Cluster expansion of a lattice gas on the breathing pyrochlore lattice: how to share the energy among clusters

The infinite breathing pyrochlore lattice has sites (0,0,0), (2,2,0), (2,0,2), (0,2,2), repeated with periods (5,5,0), (5,0,5) and (0,5,5), with metric R² = x² + y² + z². Each site has an occupation n = 0 or 1, and H = Σ V nᵢnⱼ + Σ W nᵢnⱼnₖ − Σ μ nᵢ, counting each pair once, with couplings labelled by symmetry class. W acts on every image of the equilateral triangle (0,0,0), (2,2,0), (2,0,2) (1 per site).

class | R² | example | pairs per site
1 | 8 | (0,0,0) to (2,2,0) | 3/2
2 | 18 | (−3,−3,0) to (0,0,0) | 3/2

Bound the ground-state energy per site, E₀, for (V₁, V₂, W, μ) = (4, 1, −2, 7), (5, −1, 2, 3) and (6, 2, −1, 17).

With spatial averages θ = ⟨n⟩, P = ⟨nᵢnⱼ⟩ and T = ⟨nᵢnⱼnₖ⟩, the energy per site is E = (3/2)V₁P₁ + (3/2)V₂P₂ + WT − μθ. If a cluster's energy ε averages to E over its symmetry images, then E₀ ≥ min ε. Equal shares divide each coefficient by the number of such terms in the cluster. Optimized shares, from a linear program, move weight between terms that are congruent under the lattice's symmetries. Consistent marginals also allow differences of congruent products that are not in H, which average to zero too. Every bound is checked exactly on all states. The clusters need not be nested, and a site's letter also stands for its value.

sites | cluster | terms in θ, P₁, P₂, T | states up to symmetry
6 | a (0,−3,−3), b (−3,0,−3), c (−3,−3,0), d (2,2,0), e (2,0,2), f (0,2,2) | 6, 3, 3, 1 | 20
7 | a (0,−3,−3), b (−3,0,−3), c (−3,−3,0), d (0,0,0), e (2,2,0), f (2,0,2), g (0,2,2) | 7, 6, 6, 4 | 40
8 | a (−5,−5,0), b (−3,−3,0), c (0,0,0), d (2,2,0), e (−3,−5,2), f (−5,−3,2), g (2,0,2), k (0,2,2) | 8, 12, 1, 8 | 88
10 | a (0,−3,−3), b (−3,0,−3), c (−5,−5,0), d (−3,−3,0), e (0,0,0), f (2,2,0), g (−3,−5,2), k (−5,−3,2), l (2,0,2), m (0,2,2) | 10, 12, 6, 8 | 312
12 | a (−5,0,−5), b (−3,2,−5), c (−3,0,−3), d (−5,2,−3), e (−5,−5,0), f (−3,−3,0), g (0,0,0), k (2,2,0), l (−3,−5,2), m (−5,−3,2), o (2,0,2), p (0,2,2) | 12, 18, 3, 12 | 752

The 7-site cluster can be checked by hand. The table below lists its states up to symmetry, with their sums of the terms in θ, P₁, P₂, T, and their energies.
For (4, 1, −2, 7), equal shares for (θ, P₁, P₂, T) are (−1, 1, 1/4, −1/2), which gives ε₁ ≥ −13/4. Adding −(1/4)(e + f + g) − (3/4)d + (1/2)(a + b + c), which averages to 0, gives ε₁′ ≥ −9/4.
For (5, −1, 2, 3), equal shares are (−3/7, 5/4, −1/4, 1/2), which gives ε₂ ≥ −45/14. Adding −(39/56)(e + f + g) + (39/56)(a + b + c), which averages to 0, gives ε₂′ ≥ −9/8.
For (6, 2, −1, 17), equal shares are (−17/7, 3/2, 1/2, −1/4), which gives ε₃ ≥ −64/7. Adding −(9/28)(e + f + g) − (9/28)d + (3/7)(a + b + c) − (1/2)(ad + bd + cd) + (1/2)(ab + ac + bc), which averages to 0, gives ε₃′ ≥ −7.

abcdefg | sums of its terms | 4ε₁ | 4ε₁′ | 28ε₂ | 56ε₂′ | 28ε₃ | 4ε₃′
0000000 | 0, 0, 0, 0 | 0 | 0 | 0 | 0 | 0 | 0
0000001 | 1, 0, 0, 0 | −4 | −5 | −12 | −63 | −68 | −11
0000011 | 2, 1, 0, 0 | −4 | −6 | 11 | −56 | −94 | −16
0000111 | 3, 3, 0, 1 | −2 | −5 | 83 | 49 | −85 | −16
0001000 | 1, 0, 0, 0 | −4 | −7 | −12 | −24 | −68 | −11
0001001 | 2, 1, 0, 0 | −4 | −8 | 11 | −17 | −94 | −16
0001011 | 3, 3, 0, 1 | −2 | −7 | 83 | 88 | −85 | −16
0001111 | 4, 6, 0, 4 | 0 | −6 | 218 | 319 | −48 | −12
0010000 | 1, 0, 0, 0 | −4 | −2 | −12 | 15 | −68 | −8
0010001 | 2, 0, 0, 0 | −8 | −7 | −24 | −48 | −136 | −19
0010011 | 3, 1, 0, 0 | −8 | −8 | −1 | −41 | −162 | −24
0010100 | 2, 0, 0, 0 | −8 | −7 | −24 | −48 | −136 | −19
0010101 | 3, 1, 0, 0 | −8 | −8 | −1 | −41 | −162 | −24
0010111 | 4, 3, 0, 1 | −6 | −7 | 71 | 64 | −153 | −24
0011000 | 2, 0, 1, 0 | −7 | −8 | −31 | −23 | −122 | −19
0011001 | 3, 1, 1, 0 | −7 | −9 | −8 | −16 | −148 | −24
0011011 | 4, 3, 1, 1 | −5 | −8 | 64 | 89 | −139 | −24
0011100 | 3, 1, 1, 0 | −7 | −9 | −8 | −16 | −148 | −24
0011101 | 4, 3, 1, 1 | −5 | −8 | 64 | 89 | −139 | −24
0011111 | 5, 6, 1, 4 | −3 | −7 | 199 | 320 | −102 | −20
0110000 | 2, 0, 1, 0 | −7 | −3 | −31 | 16 | −122 | −12
0110001 | 3, 0, 1, 0 | −11 | −8 | −43 | −47 | −190 | −23
0110010 | 3, 0, 1, 0 | −11 | −8 | −43 | −47 | −190 | −23
0110011 | 4, 1, 1, 0 | −11 | −9 | −20 | −40 | −216 | −28
0110110 | 4, 1, 1, 0 | −11 | −9 | −20 | −40 | −216 | −28
0110111 | 5, 3, 1, 1 | −9 | −8 | 52 | 65 | −207 | −28
0111000 | 3, 0, 3, 0 | −9 | −8 | −57 | −36 | −162 | −23
0111001 | 4, 1, 3, 0 | −9 | −9 | −34 | −29 | −188 | −28
0111010 | 4, 1, 3, 0 | −9 | −9 | −34 | −29 | −188 | −28
0111011 | 5, 3, 3, 1 | −7 | −8 | 38 | 76 | −179 | −28
0111110 | 5, 3, 3, 1 | −7 | −8 | 38 | 76 | −179 | −28
0111111 | 6, 6, 3, 4 | −5 | −7 | 173 | 307 | −142 | −24
1110000 | 3, 0, 3, 0 | −9 | −3 | −57 | 3 | −162 | −12
1110001 | 4, 0, 3, 0 | −13 | −8 | −69 | −60 | −230 | −23
1110011 | 5, 1, 3, 0 | −13 | −9 | −46 | −53 | −256 | −28
1110111 | 6, 3, 3, 1 | −11 | −8 | 26 | 52 | −247 | −28
1111000 | 4, 0, 6, 0 | −10 | −7 | −90 | −63 | −188 | −23
1111001 | 5, 1, 6, 0 | −10 | −8 | −67 | −56 | −214 | −28
1111011 | 6, 3, 6, 1 | −8 | −7 | 5 | 49 | −205 | −28
1111111 | 7, 6, 6, 4 | −6 | −6 | 140 | 280 | −168 | −24

For (4, 1, −2, 7), take particles only where z ≡ 2 mod 5 (4-site cell, space group Imm2). Its moments (θ, P₁, P₂, T) are (1/2, 1/6, 1/6, 0), so E₀ ≤ −9/4. The table gives a lowest state of each cluster under equal shares, and its lower bounds. Gaps, in brackets, are relative to the ordering energy (a uniformly random configuration’s energy minus this one’s), −15/8 + 9/4 = 3/8. Consistent marginals gain nothing over optimized shares on these clusters.

sites | lowest state | equal | optimized
6 | 111001 | −19/6 (244%) | −7/3 (22%)
7 | 1110001 | −13/4 (267%) | −9/4
8 | 10111111 | −23/8 (167%) | −5/2 (67%)
10 | 1100001111 | −59/20 (187%) | −9/4
12 | 110110111111 | −17/6 (156%) | −9/4

So E₀ = −9/4. On 6 sites equal shares pick 111001, which, averaged over the cluster's symmetries, gives ⟨a⟩ = 1 but ⟨d⟩ = 1/3, although these are congruent.

For (5, −1, 2, 3), take particles only at (0,−3,−3), (−3,0,−3), (−3,−3,0), (0,0,0), with periods (10,0,0), (0,10,0), (0,0,10) (16-site cell, space group P-43m). Its moments are (1/4, 0, 1/4, 0), so E₀ ≤ −9/8. Gaps, in brackets, are relative to the ordering energy, 1/4 + 9/8 = 11/8. Consistent marginals gain nothing over optimized shares on these clusters.

sites | lowest state | equal | optimized
6 | 111001 | −7/2 (173%) | −3/2 (27%)
7 | 1111000 | −45/14 (152%) | −9/8
8 | 01100000 | −9/4 (82%) | −9/8
10 | 1101100000 | −27/10 (115%) | −9/8
12 | 001001100000 | −9/4 (82%) | −9/8

So E₀ = −9/8.

For (6, 2, −1, 17), take vacancies only where x − z ≡ 3 mod 5 (4-site cell, space group R3m). Its moments are (3/4, 1/2, 1/2, 1/4), so E₀ ≤ −7. Gaps, in brackets, are relative to the ordering energy, −45/8 + 7 = 11/8. Consistent marginals gain nothing over optimized shares on these clusters.

sites | lowest state | equal | optimized
6 | 111001 | −25/3 (97%) | −22/3 (24%)
7 | 1110011 | −64/7 (156%) | −7
8 | 10111111 | −35/4 (127%) | −7
10 | 1110011111 | −177/20 (135%) | −7
12 | 110110111111 | −26/3 (121%) | −7

So E₀ = −7.

The linear programs for the two largest clusters took 0.1 s on 10 sites and 0.3 s on 12 sites.